Sums of squares for a spin-½ chain with YXY, XZ, ZX and X terms

Each site n ∈ ℤ has a spin ½, with Pauli matrices Xₙ, Yₙ, Zₙ, and

H = Σₙ [YₙXₙ₊₁Yₙ₊₂ + 0.75 (XₙZₙ₊₁ + ZₙXₙ₊₁) + Xₙ].

Bound the ground-state energy per site, e, by writing H as a constant plus squares.

Bounds are rounded outwards (lower ones down, upper ones up). Gaps come from the printed numbers.

Term by term, e ≥ −3.5. Anticommuting terms do better, with a term shared among its translates where that helps: (Y₁X₂Y₃ + 0.75Z₁X₂ + X₁)² = 2.5625 and (0.375X₁Z₂ + 0.375X₂Z₃)² = 0.28125, so e ≥ −√2.5625 − √0.28125 ≥ −2.132.

A square A†A has a nonnegative mean, and a Pauli string's lies in [−1, 1]. Write ≃ for equality once summed over translates.
A = 6 + 3X₃ + 3X₂Z₃ + 2X₃Z₄ + 3Y₁X₂Y₃ has A†A = 67 + 36X₃ + 12Z₄ + 36X₂Z₃ + 24X₃Z₄ + 36Y₁X₂Y₃ ≃ 67 + 36X₁ + 12Z₁ + 60X₁Z₂ + 36Y₁X₂Y₃.
B = 11 + 6X₂ − 3Z₂ + 3Z₁X₂ + 4Z₂X₃ + 5Y₂X₃Y₄ has B†B = 216 + 36Z₁ + 132X₂ − 66Z₂ − 24X₃ + 66Z₁X₂ + 88Z₂X₃ + 110Y₂X₃Y₄ ≃ 216 + 108X₁ − 30Z₁ + 154Z₁X₂ + 110Y₁X₂Y₃.
The summand of H is then ≃ 0.0125 A†A + 0.00487 B†B − 1.88942 + 0.02404 X₁ − 0.0039 Z₁ + 0.00002 Z₁X₂ + 0.0143 Y₁X₂Y₃, so e ≥ −1.88942 − 0.02404 − 0.0039 − 0.00002 − 0.0143 = −1.93168.

Matrix-product states of bond dimension χ give e ≤ −1.660 (χ = 2), −1.713 (χ = 4) and −1.714 (χ = 8 to 32). From its unrounded means, the best has ⟨A†A⟩ = 8.1 and ⟨B†B⟩ = 20. With their weights these contribute 0.101 + 0.097 = 0.198 to its excess of about 0.218 over −1.93168, and the leftover strings the rest. The best product state found has −1.524, which puts the correlation energy at about 0.190. Gaps to −1.714 below are fractions of that.

A semidefinite program finds the best squares built from all strings, of limited length, in a window of sites, with leftover terms of H bounded by their size:

most factors | most sites spanned | window | strings | e ≥ | gap | time
1 | 1 | 4 | 13 | −2.751 | 546% | 0.02 s
1 | 1 | 12 | 37 | −2.747 | 544% | 0.04 s
2 | 2 | 4 | 40 | −1.805 | 48% | 0.04 s
2 | 2 | 10 | 112 | −1.742 | 15% | 0.5 s
2 | 3 | 6 | 100 | −1.741 | 14% | 0.3 s
3 | 3 | 4 | 112 | −1.773 | 31% | 0.2 s
3 | 3 | 6 | 208 | −1.731 | 8.9% | 4 s
2 | 3 | 10 | 184 | −1.727 | 6.8% | 3 s

So −1.727 ≤ e ≤ −1.714. The lower bound comes from the row (2, 3, 10), by a separate certificate that is not printed. The row (2, 3, 6) falls from −1.741 to −1.749 when the squares may not use Yₙ anywhere, −1.747 without Zₙ, −1.744 without YₙXₙ₊₁, −1.744 without XₙYₙ₊₁, −1.743 without XₙXₙ₊₁, −1.743 without ZₙYₙ₊₁, −1.743 without YₙZₙ₊₁ and −1.743 without YₙYₙ₊₁. Other strings, which it uses no more than these, were not tested.

uncertified mean | best row's optimum | trial state
YₙXₙ₊₁Yₙ₊₂ | −0.313 | −0.259
XₙZₙ₊₁ | −0.467 | −0.478
ZₙXₙ₊₁ | −0.467 | −0.478
Xₙ | −0.711 | −0.737
Zₙ | 0.446 | 0.473